Twelve spin-polarized electrons on Haldane's sphere at 2l = 21 with V₁ repulsion

N = 12 spin-polarized electrons share the 22 orbitals of one Landau level on a sphere, a finite shell with l = 21/2. That is the value 2l = (5/3) N + 1 of Jain's ν = 3/5 state. With n_m the number of pairs of angular momentum 2l − m (m odd), and Haldane's pseudopotentials V_m as coefficients,
H = n₁.
Bound the ground-state energy E.

Bounds are rounded outwards (lower ones down, upper ones up), and the certificate's constant down. Gaps come from the printed numbers.

The 11 numbers n_m ≥ 0 sum to 66. Spread evenly over the pair states they give 11.71, the mean energy of all 646,646 states. The occupations 1100001111110000011110 of the L_z orbitals give E ≤ 8.36. An unrestricted determinant (0.1 s) gives E ≤ 7.80. The best vector in 16,660 occupation states (1 s) gives E ≤ 6.03. Gaps to the best upper bound are given as shares of the 5.68 gained below that mean.

Minimizing ⟨H⟩ over mean n_m, under conditions that every state obeys, bounds E from below. The rank-k density multipole has the square G_k = 12 + 2 Σ R_k(m) n_m ≥ 0, where the 6j symbol in R_k(m) = 22(−1)^m{21/2 21/2 21−m; 21/2 21/2 k} makes it a polynomial in x = (21 − m)(22 − m)/241.5 − 1: R₁ = x, R₂ = (483 x² + 2 x − 161)/320. The ten holes form h_m = n_m − (1/11) w_m ≥ 0 pairs in a channel of w_m states, so n₁ ≥ 41/11, n₃ ≥ 37/11, n₅ ≥ 3 and so on.
The G_k with k ≤ 3 leave the bound at the trivial 0.
With G₁, …, G₄ alone, the minimum 1.90 has n₁ ≈ 1.907, n₃ ≈ 28.48, n₉ ≈ 13.99, n₁₁ ≈ 16.07 and n₂₁ ≈ 5.56, where R₄ ≈ −0.362, −0.180, −0.010, −0.349, 1.000 and G₁ = G₂ = G₃ = G₄ = 0. Dually, with rounded multipliers, every V_m ≥ 0.2753 + 0.7786 R₁ + 0.9434 R₂ + 0.7147 R₃ + 0.2746 R₄, and Σ R_k n_m ≥ −6, so E ≥ 66·0.2753 − 6·2.7113 ≥ 1.90.
With G₁, …, G₁₀ alone, the minimum 2.40 has n₁ ≈ 2.407, n₃ ≈ 26.26, n₅ ≈ 2.83, n₉ ≈ 13.15, n₁₁ ≈ 14.37, n₁₅ ≈ 0.708, n₁₇ ≈ 3.30 and n₂₁ ≈ 2.97, where R₁₀ ≈ −0.052, −0.345, 0.213, 0.282, −0.220, 0.308, −0.349, 1.000 and G₁ = G₂ = G₃ = G₄ = G₈ = G₉ = G₁₀ = 0. Dually, again with rounded multipliers, every V_m ≥ 0.2870 + 0.7771 R₁ + 0.8707 R₂ + 0.5578 R₃ + 0.1808 R₄ + 0.0241 R₈ + 0.1866 R₉ + 0.1589 R₁₀, so E ≥ 66·0.2870 − 6·2.7560 ≥ 2.40.
Each row gives the bound, and the multipole that its minimum violates most, both from unrounded n_m.
conditions | E ≥ | gap | worst multipole | time
G_k, k ≤ 3 | 0.00 | 106% | G₄ = −21 | <1 ms
G_k, k ≤ 4 | 1.90 | 73% | G₁₁ = −18 | 1 ms
G_k, k ≤ 5 | 1.90 | 73% | G₁₁ = −18 | 1 ms
G_k, k ≤ 6 | 1.90 | 73% | G₁₁ = −18 | 1 ms
G_k, k ≤ 8 | 1.90 | 73% | G₁₁ = −18 | 2 ms
G_k, k ≤ 10 | 2.40 | 64% | G₁₁ = −11 | 3 ms
G_k, k ≤ 12 | 3.27 | 49% | all ≥ 0 | 3 ms
all G_k, holes | 3.72 | 41% | all ≥ 0 | 10 ms

A rounded certificate for the full linear program subtracts
h₁
from H, leaving the constant 3.7272 and pair energies ≥ 0.0000. So E ≥ 0 + 3.7272 ≥ 3.72. The best trial state's excess of 2.31 over that sits, by unrounded values, in h₁ (100%).

For cubic O, O†O + OO† has no three-body part, so it constrains the n_m too. Its positivity for O = a†a†a† (T1: 27 blocks up to 4×4, 50 ms) gives 4.51 (gap 27%). Adding O = a†a†a (T2: 31 blocks up to 11×11, 70 ms) gives 5.66 (gap 6.5%). In all, 5.66 ≤ E ≤ 6.03, with the lower bound from the run with T2, whose own certificate isn't printed.

The mean n_m for m ≤ 19 at each optimum, and the structure factor from all the unrounded n_m (uncertified):
m | x | spread evenly | linear program | + T1, T2 | best trial
1 | 0.74 | 11.71 | 3.73 | 5.67 | 6.02
3 | 0.42 | 10.57 | 21.77 | 16.70 | 16.12
5 | 0.13 | 9.43 | 5.72 | 9.49 | 9.14
7 | −0.13 | 8.29 | 4.25 | 6.01 | 6.50
9 | −0.35 | 7.14 | 10.69 | 7.01 | 7.60
11 | −0.54 | 6.00 | 8.40 | 7.58 | 7.45
13 | −0.70 | 4.86 | 4.01 | 5.70 | 5.35
15 | −0.83 | 3.71 | 2.65 | 3.88 | 3.48
17 | −0.92 | 2.57 | 0.82 | 2.34 | 2.38
19 | −0.98 | 1.43 | 3.88 | 1.34 | 1.58
G_k/12 for k = 1, …, 12, linear program: 0, 0, 0, 0.34, 0.94, 2.55, 1.04, 0.37, 0, 0, 0, 0.
+ T1, T2: 0.00, 0.08, 0.18, 0.36, 1.33, 1.42, 0.80, 0.54, 0.36, 0.22, 0.18, 0.27.
Best trial: 0.00, 0.08, 0.23, 0.45, 1.13, 1.43, 0.79, 0.53, 0.35, 0.24, 0.22, 0.30.

With the same H and other fluxes:
2l | E ≥ | E ≤
19 | 7.55 | 8.36
20 | 6.56 | 7.31
21 | 5.66 | 6.03
22 | 4.83 | 5.43
The cusp E(20) + E(22) − 2E(21) lies between −0.67 and 1.42, which leaves its sign open.